Free energy of a mixed-spin Heisenberg cluster of four sites

Quantum spins a, b, c of size 3/2 and d of size 1 have H = ΣJ S·S′ = a·d + b·c + b·d + c·d. With ħ and Boltzmann's constant 1, bound F = −T ln Z at T = 3.

Bounds are rounded outwards (lower ones down, upper ones up), and the gaps between them come from the printed numbers.

There are 4³ × 3 = 192 states. With X = S(S + 1) = 15/4 and 2, the means mₙ of Hⁿ over them are m₁ = 0, m₂ = ΣJ²XX′/3 = (3×2×(15/4) + (15/4)²)/3 = 195/16 and, with one triangle, bcd, m₃ = (2/3)ΣΠ(JX) − ΣJ³XX′/6 = (2/3)(225/8) − (585/16)/6 = 405/32. Exact integer traces give the next ones as 86005/256, 184585/256, 48046295/4096, 283682455/8192.

Adding angular momenta, a·d ≥ −5/2 and (b·c + b·d + c·d) ≥ −19/4, so H ≥ −29/4. Parallel spins give the ceiling 27/4.

Z/192 is the mean over the spectrum of φ(x) = exp(−(1/3)x), whose derivatives alternate in sign. A Gauss, Radau or Lobatto rule replaces the spectrum by a few weighted nodes with the same first K moments. It fixes none, one or both of those two ends as nodes, and the others are the roots of an orthogonal polynomial. By Hermite's remainder it overestimates Z if it has a node at −29/4, and otherwise underestimates it.
K = 2: Radau gives (195/1036) φ(−29/4) + (841/1036) φ(195/116) ≈ 2.1097 + 0.4635, so F ≥ −18.608.
   Radau gives (243/308) φ(−65/36) + (65/308) φ(27/4) ≈ 1.4402 + 0.0222, so F ≤ −16.912.
K = 3: Lobatto gives 0.09267 φ(−29/4) + 0.7510 φ(−25/49) + 0.1563 φ(27/4) ≈ 1.039 + 0.890 + 0.016, so F ≥ −17.769.
   Gauss, from the roots of 208x² − 216x − 2535, gives 0.5736 φ(−3.010) + 0.4264 φ(4.049) ≈ 1.564 + 0.111, so F ≤ −17.319.
K = 4: Radau, from the roots of 119568x² − 382936x − 1022235, gives 0.05411 φ(−29/4) + 0.641279 φ(−1.73238) + 0.3046 φ(4.935) ≈ 0.6065 + 1.1424 + 0.0588, so F ≥ −17.549.
   Radau, from the roots of 21936x² + 57528x − 122345, gives 0.37097 φ(−4.0125) + 0.5144 φ(1.390) + 0.1146 φ(27/4) ≈ 1.413 + 0.324 + 0.012, so F ≤ −17.449.
K = 5: Lobatto, from the roots of x² + 0.5724x − 6.623, gives 0.03064 φ(−29/4) + 0.47415 φ(−2.8756) + 0.3951 φ(2.303) + 0.10008 φ(27/4) ≈ 0.3434 + 1.2365 + 0.1834 + 0.0105, so F ≥ −17.492.
   Gauss, from the roots of x³ − 1.2503x² − 26.267x + 2.5823, gives 0.2630 φ(−4.592) + 0.5359 φ(0.09789) + 0.2011 φ(5.745) ≈ 1.2154 + 0.5187 + 0.0296, so F ≤ −17.474.
K = 6: Radau, from the roots of x³ − 3.4561x² − 19.203x + 21.440, gives 0.019958 φ(−29/4) + 0.36341 φ(−3.5802) + 0.45146 φ(0.9905) + 0.16517 φ(6.046) ≈ 0.2237 + 1.1986 + 0.3245 + 0.0220, so F ≥ −17.484.
   Radau, from the roots of x³ + 2.8112x² − 15.616x − 20.070, gives 0.1773 φ(−5.101) + 0.48216 φ(−1.145) + 0.25397 φ(3.435) + 0.086561 φ(27/4) ≈ 0.971 + 0.706 + 0.081 + 0.009, so F ≤ −17.480.

Twenty traces took <0.01 s. Gaps are relative to −T ln 192 − F, which is 1.71 at the last row's midpoint.
K | F ≥ | F ≤ | gap
6 | −17.4835 | −17.4807 | 0.16%
7 | −17.48196 | −17.48157 | 0.023%
8 | −17.481752 | −17.481703 | 0.0029%
9 | −17.4817207 | −17.4817159 | 0.00028%
10 | −17.48171856 | −17.48171806 | 2.9×10⁻⁵%
For the lower bound at K = 6, the bond-by-bond floor −45/4 gives −17.4868, and the floor −6.26 from a certified diagonalization gives −17.4827.

The susceptibility has χT = tr M²e^(−H/T)/Z, with M = ΣSᶻ. The same rules bound that trace, on the spectrum weighted by M², and it is divided by the opposite bound on Z. The mean of M² over all states is ΣX/3 = 53/12, that of M²H is (2/9)ΣJXX′ = 65/8, and higher powers of H give 13555/192, 19645/64, 7273345/3072, 26366235/2048. With K = 12:
T | F ≥ | F ≤ | χT ≥ | χT ≤
12 | −63.581 | −63.580 | 3.800 | 3.801
6 | −32.487 | −32.486 | 3.308 | 3.309
3 | −17.482 | −17.481 | 2.631 | 2.632
3/2 | −10.691 | −10.690 | 1.935 | 1.936
3/4 | −7.955 | −7.952 | 1.366 | 1.376